Casimir inequalities for a spin-(½, ½, ½, 2, ½) Heisenberg strip with five sites, one triangle and one pendant spin per cell

Each cell n ∈ ℤ has spins aₙ, bₙ, cₙ, dₙ and fₙ of lengths ½, ½, ½, 2 and ½ (ħ = 1), and

H = Σₙ [aₙ·bₙ + bₙ·cₙ + aₙ·cₙ + bₙ·dₙ + cₙ·aₙ₊₁ + dₙ·fₙ].

Bound the ground-state energy per cell, e, in exact rationals by adding angular momenta.

Bounds and percentage ranges are rounded outwards (lower ends down, upper ends up). The gap and percentages come from the printed bounds.

Averaged over n, let x = ⟨aₙ·bₙ + bₙ·cₙ⟩/2, y = ⟨aₙ·cₙ⟩, z = ⟨bₙ·dₙ⟩, u = ⟨cₙ·aₙ₊₁⟩ and v = ⟨dₙ·fₙ⟩, so that e = 2x + y + z + u + v. A block here is two groups of spins, with one coupling inside each and one between them. The pairs in a group of total length A add up to [A(A + 1) − Σs(s + 1)]/2, and groups of lengths A ≥ B have a scalar product in [−B(A + 1), AB]. A block's lowest level, averaged over its images under the lattice's symmetries, is a linear inequality on the means, and a linear program combines these.

Single bonds give x ≥ −3/4, y ≥ −3/4, z ≥ −3/2, u ≥ −3/4 and v ≥ −3/2, so e ≥ −3/2 − 3/4 − 3/2 − 3/4 − 3/2 = −6.

Blocks of three spins:
- (a₁ + b₁ + c₁)² ≥ 3/4 (spin ½ or more) puts its three pairs' sum at or above (3/4 − 3×3/4)/2, so 2x + y ≥ −3/4 (the last optimum had −9/4).
Then e = (2x + y) + z + u + v ≥ −3/4 − 3/2 − 3/4 − 3/2 = −9/2 = −4.5. An optimal point is x = −1/4, y = −1/4, z = −3/2, u = −3/4, v = −3/2. Such blocks of four, five or six gain nothing in x, y, z, u and v alone.

Bring in the uncoupled p = ⟨aₙ·dₙ + cₙ·dₙ⟩/2, which must cancel in the end:
- With a₁ + c₁ + d₁ of length 1, 2 or 3, 6 b₁·(a₁ + c₁ + d₁) + a₁·c₁ + a₁·d₁ + c₁·d₁ is at least −6 − 11/4 = −35/4, −9 − 3/4 = −39/4 or −12 + 9/4 = −39/4, so 12x + y + 6z + 2p ≥ −39/4.
- c₁·(a₁ + a₂) ≥ −½×(1 + 1), so y + u ≥ −1.
- With a₁ + c₁ of length 0 or 1, −d₁·(a₁ + c₁) + 2 a₁·c₁ is at least 0 − 3/2 = −3/2 or −2 + 1/2 = −3/2, so y − p ≥ −3/4.
Then e = (1/6)(12x + y + 6z + 2p) + (1/2)(y + u) + (1/3)(y − p) + (1/2)u + v ≥ −13/8 − 1/2 − 1/4 − 3/8 − 3/2 = −17/4 = −4.25. An optimal point is x = −1/8, y = −1/4, z = −3/2, u = −3/4, v = −3/2, p = 1/2.

Bring in the uncoupled q = ⟨bₙ·aₙ₊₁ + cₙ·bₙ₊₁⟩/2 and r = ⟨aₙ·aₙ₊₁ + cₙ·cₙ₊₁⟩/2, which must cancel in the end:
- With a₁ + b₁ + a₂ of length ½ or 3/2, 3 c₁·(a₁ + b₁ + a₂) + a₁·b₁ + a₁·a₂ + b₁·a₂ is at least −9/4 − 3/4 = −3 or −15/4 + 3/4 = −3, so 4x + 3y + 3u + q + r ≥ −3.
- (b₁ + c₁ + a₂)² ≥ 3/4 (spin ½ or more) puts its three pairs' sum at or above (3/4 − 3×3/4)/2, so x + u + q ≥ −3/4.
- With a₁ + b₁ of length 0 or 1, −2 a₂·(a₁ + b₁) + a₁·b₁ is at least 0 − 3/4 = −3/4 or −1 + 1/4 = −3/4, so x − 2q − 2r ≥ −3/4.
- (a₁ + c₁ + a₂)² ≥ 3/4 (spin ½ or more) puts its three pairs' sum at or above (3/4 − 3×3/4)/2, so y + u + r ≥ −3/4.
Then e = (1/15)(12x + y + 6z + 2p) + (1/5)(4x + 3y + 3u + q + r) + (1/5)(x + u + q) + (1/5)(x − 2q − 2r) + (1/5)(y + u + r) + (2/15)(y − p) + (3/5)z + v ≥ −13/20 − 3/5 − 3/20 − 3/20 − 3/20 − 1/10 − 9/10 − 3/2 = −21/5 = −4.2. An optimal point is x = −3/20, y = −3/20, z = −3/2, u = −3/4, v = −3/2, p = 3/5, q = 3/20, r = 3/20.

All two-group blocks of up to six among seven consecutive spins (ordered a₁, b₁, c₁, d₁, f₁, a₂, …), with 22 unknowns, stay at −21/5. The uncoupled p, q and r were picked with hindsight, by trying subsets of the means in this program's certificate.

From above, take products of blocks in which two groups at full length are coupled to their least total spin. The projection theorem gives the moments, and a bond between blocks has their product. Periods of 1 and 2 cells were searched.
- Single spins, repeated every cell: point a₁, d₁ up and b₁, c₁, f₁ down. Then x = (−1/4 + 1/4)/2 = 0, y = −1/4, z = −1, u = −1/4 and v = −1, so e ≤ −5/2 = −2.5.
- Pairs, repeated every cell: couple a₁ with c₁ to a singlet, so that ⟨a₁·c₁⟩ = −3/4; couple d₁ with f₁ to total spin 3/2, pointing down, so that ⟨d₁·f₁⟩ = −3/2, ⟨dᶻ₁⟩ = −9/5 and ⟨fᶻ₁⟩ = 3/10; point b₁ up. Then x = 0, y = −3/4, z = −9/10, u = 0 and v = −3/2, so e ≤ −63/20 = −3.15.
- Up to five spins, repeated every cell: couple a₁ with c₁ to a singlet, so that ⟨a₁·c₁⟩ = −3/4; couple d₁ with b₁ + f₁ (spin 1) to total spin 1, pointing up, so that, for example, ⟨b₁·d₁⟩ = −3/2, ⟨dᶻ₁⟩ = 3/2 and ⟨bᶻ₁⟩ = −1/4. Then x = 0, y = −3/4, z = −3/2, u = 0 and v = −3/2, so e ≤ −15/4 = −3.75.

Numerically, locally translation-invariant density matrices on 9 spins certify e ≥ −4.063 (1 s for the best cluster tried), and a matrix-product state of bond dimension 32 certifies e ≤ −3.988 (3 s). The gap between the rational bounds −21/5 and −15/4 is 0.450, about 11% of |e| ≈ 3.988. By the numerical bounds, the rational lower bound's own error is 30 to 48% of that gap.

The matrix-product state has x = −0.1228, y = −0.1880, z = −1.4460, u = −0.6101, v = −1.4991, p = 0.3276, q = 0.0939 and r = 0.1216 (uncertified). Its excess over −21/5, which includes its own error, is the sum of each inequality's slack times its multiplier:

inequality | slack | multiplier | product
12x + y + 6z + 2p ≥ −39/4 | 0.0676 | 1/15 | 0.0045
4x + 3y + 3u + q + r ≥ −3 | 0.3300 | 1/5 | 0.0660
x + u + q ≥ −3/4 | 0.1110 | 1/5 | 0.0222
x − 2q − 2r ≥ −3/4 | 0.1962 | 1/5 | 0.0392
y + u + r ≥ −3/4 | 0.0735 | 1/5 | 0.0147
y − p ≥ −3/4 | 0.2344 | 2/15 | 0.0313
z ≥ −3/2 | 0.0540 | 3/5 | 0.0324
v ≥ −3/2 | 0.0009 | 1 | 0.0009

These products, from the rounded means, add up to 0.2112.